Exactly solvable pieces for the spin-1 Heisenberg model on the bilayer square lattice, J = (1, 3/4)

Spins 1 sit on the infinite bilayer square lattice. Its 2D cell has two sites (A1, A2), and A1(1,0) is A1 shifted by (1,0) cells. Each cell's five bonds form two symmetry classes:
class 1, J₁ = 1: A1–A1(1,0), A1–A1(0,1), A2–A2(1,0), A2–A2(0,1) (in a layer, making separate nets)
class 2, J₂ = 3/4: A1–A2 (rungs, making dimers)
H = Σ J Sᵢ·Sⱼ counts each bond once, with ħ = 1. Bound the ground-state energy per site, e.

Decimal bounds are rounded outwards (lower ones down, upper ones up). Gaps and percentages come from the printed numbers.

Let cₖ be the mean of ⟨S·S⟩ over class k. The classes have 2 and 1/2 bonds per site, so e = 2c₁ + (3/8)c₂. An operator inequality on a small piece, averaged over its symmetry copies, constrains c₁ and c₂ in any state. Minimizing e under such constraints gives a lower bound. A piece's sites are numbered as listed, and a sum of spins shares its letter with its quantum number.

Single bonds allow −2 ≤ c₁, c₂ ≤ 1, so e ≥ −19/4, with the optimum c = (−2, −2).

Stars.
(a) On the four-arm star {A1, A1(1,0), A1(−1,0), A1(0,1), A1(0,−1)}, K = S₂+S₃+S₄+S₅ and T = S₁+K give S₁·K = (1/2)T(T+1) − (1/2)K(K+1) − 1, with minimum −5 at (K, T) = (4, 3) (next −4 at (3, 2), then −3 at (2, 1)). Its four bonds of class 1 give 4c₁ ≥ −5, which the last optimum's −8 violates.
(b) On the five-arm star {A1, A2, A1(1,0), A1(−1,0), A1(0,1), A1(0,−1)}, K = S₂+…+S₆ and T = S₁+K give S₁·K = (1/2)T(T+1) − (1/2)K(K+1) − 1, with minimum −6 at (K, T) = (5, 4) (next −5 at (4, 3), then −4 at (3, 2)). Its bonds 1–3, 1–4, 1–5, 1–6 (class 1) and 1–2 (class 2) give 4c₁ + c₂ ≥ −6, which the last optimum's −10 violates.
By (a) and (b), e = (1/8)(4c₁) + (3/8)(4c₁ + c₂) ≥ −5/8 − 9/4 = −23/8, now at c = (−5/4, −1).

Complete multipartite pieces.
(c) On the square {A1, A2(1,0), A2, A1(1,0)} (opposite corners first), K = S₁+S₂, L = S₃+S₄ and T = K+L give K·L = (1/2)T(T+1) − (1/2)L(L+1) − (1/2)K(K+1), with minimum −6 at (K, L, T) = (2, 2, 0) (next −5 at (2, 2, 1)). Its bonds 1–4, 2–3 (class 1) and 1–3, 2–4 (class 2) give 2c₁ + 2c₂ ≥ −6, which the last optimum's −9/2 satisfies.
They gain nothing, as c = (−5/4, −1) still satisfies both inequalities kept for these pieces. The other is 4c₁ ≥ −6, from equal weights on the square {A1, A1(1,1), A1(1,0), A1(0,1)} (opposite corners first).

Trial states give upper bounds.
Put A2 down and A1 up, reversing with each step along the first or second axis. Then 4 of 4 and 1 of 1 bonds are antiparallel, so c = (−1, −1) and e ≤ −19/8 = −2.375.
On each antiparallel bond, with i up and j down, now apply exp(−2iθ SˣᵢSʸⱼ), and write s = sin θ, u = cos θ. These gates commute, and a partner of spin S shortens a site's mean spin by u^(2S). Summing 2S over a site's partners gives m = 10. With g = uᵐ⁻¹, a gated bond's ⟨S·S⟩ is multiplied by gᵢgⱼ + s(gᵢ + gⱼ):
  c₁ = −u¹⁸ − 2su⁹
  c₂ = −u¹⁸ − 2su⁹
At s = 0.1, c ≈ (−1.10467, −1.10467) and e ≤ −2.6235.

Each row keeps the pieces above it, except in the last column. Gaps run from the exact fractions above to the −2.6235 of the gated state, relative to its magnitude.
pieces added | inequalities kept for these pieces (the strongest for each left side) | e ≥ | gap | e ≥ from these and single bonds
single bonds | 4 | −4.7500 | 81% | −4.7500
stars | 5 | −2.8750 | 9.6% | −2.8750
complete multipartite pieces | 2 | −2.8750 | 9.6% | −3.5625
The last column also rests on:
  for complete multipartite pieces, e = (3/16)(2c₁ + 2c₂) + (13/32)(4c₁) ≥ −9/8 − 39/16 = −57/16
Of the inequalities kept in all rows together, three aren't printed above, as no bound in the table needs them.

So −2.8750 ≤ e ≤ −2.6235. The gated state leaves slack 0.5813 in (a) and 0.4767 in (b). Multiplied by 1/8 and 3/8, that is 29% and 71% of the gap of 0.2515. With e ≤ −2.6235, single bonds and the lettered inequalities force −1.250 ≤ c₁ ≤ −0.936; c₂ ≤ −0.329.

Varying J₂ alone needs no new inequality. The bound is then a broken line:
J₂ | optimal c | e ≥
0 to 1 | (−5/4, −1) | −5/2 − (1/2)J₂
1 to 2 | (−1, −2) | −2 − J₂